Quantum free energy of scalar vibrations on the Lieb lattice with two types of bond at T = 1/8

The infinite Lieb lattice has sites A, B and C in each cell (r₁,r₂). With a bare letter meaning cell 0, the bonds of type 1 are the translates of A–B, A–B(−1,0) and A–C; those of type 2 are the translates of A–C(0,−1). Each site has one displacement u, with mass 1. Bonds have energy ½κ(u − u′)², with κ = 3 on type 1 and 1 on type 2. With ħ and Boltzmann's constant 1, bound W, the excess of the quantum over the classical free energy per mode.

Bounds are rounded outwards (lower ones down, upper ones up), and the gaps between them come from the printed numbers.

W is the mean of g = T ln(sinh y/y), y = 4√x, over the eigenvalues x = ω² of D, the matrix of force constants. As a sum of T ln(1 + x/ν²) over Matsubara frequencies ν, g(x) has derivatives of alternating sign. The absolute entries of D map the site weights (3, 2, 1) to (46, 30, 16), at most 16 times as much, so x ≤ 16.

Summing the squares in a row of Dᵏ gives the diagonal of D²ᵏ.
At A, D²: 10² + 3×3² + 1² = 128; D⁴: 128² + 2×48² + 42² + 14² + 2×9² + 2×3² = 23132; D⁶: 1708² + 2×699² + 555² + 2×234² + 193² + 2×72² + 4×27² + 7×9² + 3² = 4363112; D⁸: 23132² + 2×10020² + 7416² + 2×4608² + 2696² + 2×1356² + 2×864² + 2×810² + 6×270² + 252² + 84² + 2×81² + 4×54² + 2×9² = 847638596.
At B, D²: 6² + 2×3² = 54; D⁴: 54² + 2×48² + 4×9² + 2×3² = 7866; D⁶: 2×699² + 612² + 2×198² + 2×180² + 2×60² + 2×27² + 4×9² = 1503936; D⁸: 2×10020² + 7866² + 2×3366² + 2×2826² + 2×966² + 2×864² + 4×270² + 4×81² + 2×54² + 8×27² + 2×9² = 304996194.
At C, D²: 4² + 3² + 1² = 26; D⁴: 42² + 26² + 14² + 2×9² + 4×3² = 2834; D⁶: 555² + 244² + 193² + 2×180² + 2×60² + 2×54² + 2×27² + 3×9² + 3² = 484352; D⁸: 7416² + 2834² + 2×2826² + 2696² + 2×966² + 2×810² + 2×798² + 2×270² + 252² + 2×90² + 84² + 2×81² + 8×27² + 4×9² = 90973538.

For k = 0, 1, …, the moments mₖ = ⟨xᵏ⟩ begin 1, 20/3, 208/3, 2564/3, 33832/3, 459980/3, 6351400/3, 88555760/3. The means of (16 − x)xᵏ begin 28/3, 112/3, 764/3, 7192/3, 81332/3, 1008280/3.

A Gauss, Radau or Lobatto rule replaces the spectrum by a few weighted nodes with the same moments up to order K, fixing none, one or both ends of x's range as nodes. The others are the roots of a polynomial that is orthogonal under the weight which vanishes at those ends. The rule integrates a Hermite interpolant of g, whose remainder has one sign, so rules with a node at 0 give lower bounds and the others upper bounds.
K = 1: Lobatto gives (7/12) g(0) + (5/12) g(16), so W ≥ 0.652.
   Gauss gives g(20/3), so W ≤ 0.913.
K = 2: Radau gives (14/39) g(0) + (25/39) g(52/5), so W ≥ 0.773.
   Radau gives (7/9) g(4) + (2/9) g(16) ≈ 0.5082 + 0.3482, so W ≤ 0.857.
K = 3: Lobatto gives (553/2292) g(0) + 0.5963 g(191/28) + (167/1028) g(16) ≈ 0 + 0.5521 + 0.2545, so W ≥ 0.806.
   Gauss, from the roots of 56x² − 883x + 2004, gives 0.6185 g(2.749) + 0.3815 g(13.02) ≈ 0.313 + 0.528, so W ≤ 0.841.
K = 4: Radau, from the roots of 167x² − 2986x + 9645, gives (439/3215) g(0) + 0.5435 g(4.231) + 0.31994 g(13.649) ≈ 0 + 0.3687 + 0.4556, so W ≥ 0.824.
   Radau, from the roots of 553x² − 7238x + 13863, gives 0.5475 g(2.330) + 0.3528 g(10.76) + 0.09971 g(16) ≈ 0.2466 + 0.4345 + 0.1562, so W ≤ 0.838.
K = 5: Lobatto, from the roots of 4621x² − 75302x + 216933, gives 0.1124 g(0) + 0.52971 g(3.7385) + 0.30189 g(12.557) + 0.05597 g(16) ≈ 0 + 0.33076 + 0.40867 + 0.08769, so W ≥ 0.8271.
   Gauss, from the roots of 1317x³ − 28430x² + 153037x − 174696, gives 0.3701 g(1.562) + 0.3428 g(6.098) + 0.28707 g(13.927) ≈ 0.1248 + 0.2954 + 0.4138, so W ≤ 0.8340.
K = 6: Radau, from the roots of 7279x³ − 187405x² + 1387129x − 2713977, gives 0.0879687 g(0) + 0.470386 g(3.0954) + 0.183449 g(8.5309) + 0.258196 g(14.120) ≈ 0 + 0.2583 + 0.1956 + 0.3753, so W ≥ 0.8292.
   Radau, from the roots of 48781x³ − 952785x² + 4356311x − 3957573, gives 0.287144 g(1.20779) + 0.393318 g(5.06676) + 0.2864361 g(13.25733) + 0.0331017 g(16) ≈ 0.079754 + 0.300544 + 0.400743 + 0.051863, so W ≤ 0.8330.

Gaps are relative to the last row's midpoint, W ≈ 0.832, and some odd K are skipped.
K | W ≥ | W ≤ | gap/W
6 | 0.8292 | 0.8330 | 0.46%
7 | 0.8304 | 0.8325 | 0.25%
8 | 0.83135 | 0.83229 | 0.11%
10 | 0.83161 | 0.83195 | 0.041%
12 | 0.83175 | 0.83188 | 0.016%
14 | 0.831793 | 0.831838 | 0.0054%
16 | 0.831810 | 0.831828 | 0.0022%
18 | 0.8318148 | 0.8318211 | 0.00076%
20 | 0.8318173 | 0.8318199 | 0.00031%
These rules and 20 exact moments took 0.2 s. The Wigner–Kirkwood series begins 20/9 − 1664/135 + 1312768/8505 − 34643968/14175 ≈ −2300, with growing terms. At K = 8, knowing only x ≤ 32 gives W ≤ 0.83237, and having no ceiling W ≤ 0.83243, which multiply the gap by 1.1 and 1.1.

Doubling the mass of every B changes the moments to 1, 17/3, 163/3, 1862/3, 22420/3, …, and K = 20 then gives 0.7361450 ≤ W′ ≤ 0.7361459. The reduced isotopic partition-function ratio r per B has ln r = 3(W − W′)/T, so 2.296113 ≤ ln r ≤ 2.296198, where Bigeleisen and Mayer's first-order formula gives 8.00.